Casimir inequalities for a spin-(½, 1, 1, ½) Heisenberg strip with four sites, one square and two pendant spins per cell

Each cell n ∈ ℤ has spins aₙ, bₙ, cₙ and dₙ of lengths ½, 1, 1 and ½ (ħ = 1), and

H = Σₙ [aₙ·bₙ + cₙ·dₙ + bₙ·cₙ + bₙ·bₙ₊₁ + cₙ·cₙ₊₁].

Bound the ground-state energy per cell, e, in exact rationals by adding angular momenta.

Bounds and percentage ranges are rounded outwards (lower ends down, upper ends up). The gap and percentages come from the printed bounds.

Averaged over n, let x = ⟨aₙ·bₙ + cₙ·dₙ⟩/2, y = ⟨bₙ·cₙ⟩ and z = ⟨bₙ·bₙ₊₁ + cₙ·cₙ₊₁⟩/2, so that e = 2x + y + 2z. A block here is two groups of spins, with one coupling inside each and one between them. The pairs in a group of total length A add up to [A(A + 1) − Σs(s + 1)]/2, and groups of lengths A ≥ B have a scalar product in [−B(A + 1), AB]. A block's lowest level, averaged over its images under the lattice's symmetries, is a linear inequality on the means, and a linear program combines these.

Single bonds give x ≥ −1, y ≥ −2 and z ≥ −2, so e ≥ −2 − 2 − 4 = −8.

Blocks of three spins:
- b₁·(c₁ + b₂) ≥ −1×(2 + 1), so y + z ≥ −3 (the last optimum had −4).
- b₂·(b₁ + b₃) ≥ −1×(2 + 1), so z ≥ −3/2 (was −2).
Then e = 2x + (y + z) + z ≥ −2 − 3 − 3/2 = −13/2 = −6.5. An optimal point is x = −1, y = −3/2, z = −3/2.

Blocks of four spins:
- b₁·(a₁ + c₁ + b₂) ≥ −1×(5/2 + 1), so x + y + z ≥ −7/2 (was −4).
- b₂·(b₁ + a₂ + b₃) ≥ −1×(5/2 + 1), so x + 2z ≥ −7/2 (was −4).
Then e = (1/2)x + (x + y + z) + (1/2)(x + 2z) ≥ −1/2 − 7/2 − 7/4 = −23/4 = −5.75. An optimal point is x = −1, y = −5/4, z = −5/4.

Blocks of five spins:
- b₂·(b₁ + a₂ + c₂ + b₃) ≥ −1×(7/2 + 1), so x + y + 2z ≥ −9/2 (was −19/4).
Then e = x + (x + y + 2z) ≥ −1 − 9/2 = −11/2 = −5.5. An optimal point is x = −1, y = −3/2, z = −1. Such blocks of six gain nothing in x, y and z alone.

All two-group blocks of up to six among nine consecutive spins (ordered a₁, b₁, c₁, d₁, a₂, …), with 16 unknowns, stay at −11/2.

From above, take products of blocks in which two groups at full length are coupled to their least total spin. The projection theorem gives the moments, and a bond between blocks has their product. Periods of 1 and 2 cells were searched.
- Single spins, repeated every two cells: point a₁, c₁, b₂, d₂ up and b₁, d₁, a₂, c₂ down. Then x = −1/2, y = −1 and z = −1, so e ≤ −4.
- Pairs: nothing lower was found.
- Up to five spins: nothing lower was found.

Numerically, locally translation-invariant density matrices on 9 spins certify e ≥ −5.284 (3 s for the best cluster tried), and a matrix-product state of bond dimension 32 certifies e ≤ −4.914 (2 s). The gap between the rational bounds −11/2 and −4 is 1.50, about 31% of |e| ≈ 4.914. By the numerical bounds, the rational lower bound's own error is 14 to 40% of that gap.

The matrix-product state has x = −0.750, y = −1.175 and z = −1.119 (uncertified). Its excess over −11/2, which includes its own error, is the sum of each inequality's slack times its multiplier:

inequality | slack | multiplier | product
x ≥ −1 | 0.250 | 1 | 0.250
x + y + 2z ≥ −9/2 | 0.337 | 1 | 0.337

These products, from the rounded means, add up to 0.587.

With coupling J on the z bonds, e = 2x + y + 2Jz. Other blocks then matter too:
- b₁·(a₁ + c₁) ≥ −1×(3/2 + 1), so x + y ≥ −5/2.

J | optimal x, y, z | e ≥
0 to 1 | −1, −3/2, −1 | −7/2 − 2J
1 to 2 | −1, −1, −5/4 | −3 − (5/2)J
2 to 4 | −1/2, −1, −3/2 | −2 − 3J